Rotating before bounding: eight Pauli strings on four qubits

Each site has a spin ½ with Pauli matrices X, Y, Z, and a string is a product of these. Enclose the lowest eigenvalue E₀ of
  (a) H = −Z₁ + X₁Z₂ + X₁Y₂ − X₁Z₃ + Z₂Z₃ − Z₃X₄ − Z₃Z₄ − Z₁Y₂Z₃
  (b) H = 3Z₁ − 4X₁Z₂ − X₁Y₂ + X₁Z₃ − 2Z₂Z₃ + 2Z₃X₄ + 3Z₃Z₄ − 3Z₁Y₂Z₃
  (c) H = 2Z₁ + 2X₁Z₂ − 2X₁Y₂ − 2X₁Z₃ + Z₂Z₃ + Z₃X₄ + 2Z₃Z₄ + 2Z₁Y₂Z₃

Bounds, including intermediate ones, are rounded outwards (lower ones down, upper ones up). Percentages come from the rounded numbers as printed.

(a) A sum Σ aP of mutually anticommuting strings squares to Σ a², so it is at least −√(Σ a²). Splitting the terms into such groups,
  −Z₁ + X₁Z₂ ≥ −√(1 + 1) = −√2
  X₁Y₂ + Z₂Z₃ − Z₁Y₂Z₃ ≥ −√(1 + 1 + 1) = −√3
  −Z₃X₄ − Z₃Z₄ ≥ −√(1 + 1) = −√2
  −X₁Z₃ ≥ −1
and E₀ ≥ −1 − 2√2 − √3 ≥ −5.5605.

A unitary U = exp(iθG/2) keeps the spectrum but changes this bound, so G and θ can be chosen to improve it. A string P that anticommutes with G becomes U†PU = cP + i·sPG, where c = cos θ and s = sin θ. G = Y₁Y₂ with c = 0.6, s = 0.8 sends
  −Z₁ → −0.6Z₁ − 0.8X₁Y₂, X₁Y₂ → 0.6X₁Y₂ − 0.8Z₁, −X₁Z₃ → −0.6X₁Z₃ + 0.8Z₁Y₂Z₃, Z₂Z₃ → 0.6Z₂Z₃ + 0.8Y₁X₂Z₃, −Z₁Y₂Z₃ → −0.6Z₁Y₂Z₃ − 0.8X₁Z₃
and gives H′ = −1.4Z₁ − 0.2X₁Y₂ + X₁Z₂ − 1.4X₁Z₃ + 0.2Z₁Y₂Z₃ + 0.6Z₂Z₃ + 0.8Y₁X₂Z₃ − Z₃X₄ − Z₃Z₄.

Grouping again,
  −1.4Z₁ − 1.4X₁Z₃ + 0.8Y₁X₂Z₃ ≥ −2.136
  X₁Z₂ − 0.2X₁Y₂ ≥ −1.02
  0.6Z₂Z₃ + 0.2Z₁Y₂Z₃ ≥ −0.633
  −Z₃X₄ − Z₃Z₄ ≥ −1.415
so E₀ ≥ −5.204.

For an upper bound, use the original H and take these blocks side by side (unnormalized, with Z = 1 on ↑):
  −i|↑↑⟩ + 7|↑↓⟩ + 2i|↓↑⟩ + 4|↓↓⟩ on sites 1 and 2, with ⟨X₁⟩ = 26/35, ⟨Z₁⟩ = ⟨Z₁Y₂⟩ = 3/7, ⟨Z₂⟩ = ⟨X₁Z₂⟩ = −6/7, ⟨X₁Y₂⟩ = −2/7
  5|↑↑⟩ + 2|↑↓⟩ on sites 3 and 4, with ⟨Z₃⟩ = 1, ⟨Z₃X₄⟩ = 20/29, ⟨Z₃Z₄⟩ = 21/29
A term's mean is the product of its parts' means in the blocks. This gives ⟨H⟩ = −3/7 − 6/7 − 2/7 − 26/35 − 6/7 − 20/29 − 21/29 − 3/7 = −727/145 ≤ −5.0137.

Hence −5.204 ≤ E₀ ≤ −5.0137, a gap of 3.8% of the trial energy's depth below the spectrum's mean (at 0). Numerically (uncertified) E₀ ≈ −5.0181, so the lower bound has 98% of the slack.

(b) Grouping the terms,
  3Z₁ − 4X₁Z₂ − X₁Y₂ ≥ −√(9 + 16 + 1) = −√26
  −2Z₂Z₃ − 3Z₁Y₂Z₃ ≥ −√(4 + 9) = −√13
  2Z₃X₄ + 3Z₃Z₄ ≥ −√(4 + 9) = −√13
  X₁Z₃ ≥ −1
and E₀ ≥ −1 − 2√13 − √26 ≥ −13.3102.

G = Y₁Y₂ with c = 0.96, s = 0.28 sends
  3Z₁ → 2.88Z₁ + 0.84X₁Y₂, −X₁Y₂ → −0.96X₁Y₂ + 0.28Z₁, X₁Z₃ → 0.96X₁Z₃ − 0.28Z₁Y₂Z₃, −2Z₂Z₃ → −1.92Z₂Z₃ − 0.56Y₁X₂Z₃, −3Z₁Y₂Z₃ → −2.88Z₁Y₂Z₃ − 0.84X₁Z₃
and gives H′ = 3.16Z₁ − 0.12X₁Y₂ − 4X₁Z₂ + 0.12X₁Z₃ − 3.16Z₁Y₂Z₃ − 1.92Z₂Z₃ − 0.56Y₁X₂Z₃ + 2Z₃X₄ + 3Z₃Z₄.

Grouping again,
  3.16Z₁ − 4X₁Z₂ − 0.12X₁Y₂ ≥ −5.1
  0.12X₁Z₃ − 0.56Y₁X₂Z₃ ≥ −0.573
  −1.92Z₂Z₃ − 3.16Z₁Y₂Z₃ ≥ −3.698
  2Z₃X₄ + 3Z₃Z₄ ≥ −3.606
so E₀ ≥ −12.977.

For an upper bound, use the original H and take these blocks side by side:
  2|↑↑⟩ + 2i|↑↓⟩ + 5|↓↑⟩ − 3i|↓↓⟩ on sites 1 and 2, with ⟨X₁⟩ = ⟨X₁Y₂⟩ = 4/21, ⟨Z₁⟩ = −13/21, ⟨Z₂⟩ = 8/21, ⟨X₁Z₂⟩ = 16/21, ⟨Z₁Y₂⟩ = 19/21
  |↑↑⟩ − 3|↑↓⟩ on sites 3 and 4, with ⟨Z₃⟩ = 1, ⟨Z₃X₄⟩ = −3/5, ⟨Z₃Z₄⟩ = −4/5
This gives ⟨H⟩ = 3·(−13/21) − 4·(16/21) − 4/21 + 4/21 − 2·(8/21) + 2·(−3/5) + 3·(−4/5) − 3·(19/21) = −1258/105 ≤ −11.9809.

Hence −12.977 ≤ E₀ ≤ −11.9809, a gap of 8.3% of the trial energy's depth below the spectrum's mean (at 0). Numerically E₀ ≈ −11.9913, so the lower bound has 99% of the slack.

(c) Grouping the terms,
  2Z₁ + 2X₁Z₂ − 2X₁Y₂ ≥ −√(4 + 4 + 4) = −2√3
  −2X₁Z₃ + 2Z₁Y₂Z₃ ≥ −√(4 + 4) = −2√2
  Z₃X₄ + 2Z₃Z₄ ≥ −√(1 + 4) = −√5
  Z₂Z₃ ≥ −1
and E₀ ≥ −1 − 2√2 − 2√3 − √5 ≥ −9.5286.

G = Y₁Y₂ with c = 0.6, s = −0.8 sends
  2Z₁ → 1.2Z₁ − 1.6X₁Y₂, −2X₁Y₂ → −1.2X₁Y₂ − 1.6Z₁, −2X₁Z₃ → −1.2X₁Z₃ − 1.6Z₁Y₂Z₃, Z₂Z₃ → 0.6Z₂Z₃ − 0.8Y₁X₂Z₃, 2Z₁Y₂Z₃ → 1.2Z₁Y₂Z₃ − 1.6X₁Z₃
and gives H′ = −0.4Z₁ − 2.8X₁Y₂ + 2X₁Z₂ − 2.8X₁Z₃ − 0.4Z₁Y₂Z₃ + 0.6Z₂Z₃ − 0.8Y₁X₂Z₃ + Z₃X₄ + 2Z₃Z₄.
G = X₂ with c = 0.6, s = −0.8 sends
  −2.8X₁Y₂ → −1.68X₁Y₂ + 2.24X₁Z₂, 2X₁Z₂ → 1.2X₁Z₂ + 1.6X₁Y₂, −0.4Z₁Y₂Z₃ → −0.24Z₁Y₂Z₃ + 0.32Z₁Z₂Z₃, 0.6Z₂Z₃ → 0.36Z₂Z₃ + 0.48Y₂Z₃
and gives H″ = −0.4Z₁ − 0.08X₁Y₂ + 3.44X₁Z₂ − 2.8X₁Z₃ − 0.24Z₁Y₂Z₃ + 0.32Z₁Z₂Z₃ + 0.36Z₂Z₃ + 0.48Y₂Z₃ − 0.8Y₁X₂Z₃ + Z₃X₄ + 2Z₃Z₄.

Grouping again,
  −0.4Z₁ − 2.8X₁Z₃ − 0.8Y₁X₂Z₃ ≥ −2.94
  3.44X₁Z₂ + 0.32Z₁Z₂Z₃ + 0.48Y₂Z₃ ≥ −3.489
  −0.08X₁Y₂ + 0.36Z₂Z₃ − 0.24Z₁Y₂Z₃ ≥ −0.44
  Z₃X₄ + 2Z₃Z₄ ≥ −2.237
so E₀ ≥ −9.106.

For an upper bound, use the original H and take these blocks side by side:
  2|↑↓⟩ − 2i|↓↑⟩ + 3|↓↓⟩ on sites 1 and 2, with ⟨X₁⟩ = 12/17, ⟨Z₁⟩ = ⟨Z₂⟩ = −9/17, ⟨X₁Y₂⟩ = 8/17, ⟨X₁Z₂⟩ = ⟨Z₁Y₂⟩ = −12/17
  |↑↑⟩ − 4|↑↓⟩ on sites 3 and 4, with ⟨Z₃⟩ = 1, ⟨Z₃X₄⟩ = −8/17, ⟨Z₃Z₄⟩ = −15/17
This gives ⟨H⟩ = 2·(−9/17) + 2·(−12/17) − 2·(8/17) − 2·(12/17) − 9/17 − 8/17 + 2·(−15/17) + 2·(−12/17) = −9.

Hence −9.106 ≤ E₀ ≤ −9, a gap of 1.2% of the trial energy's depth below the spectrum's mean (at 0). Numerically E₀ ≈ −9.0551, so the upper bound has 52% of the slack.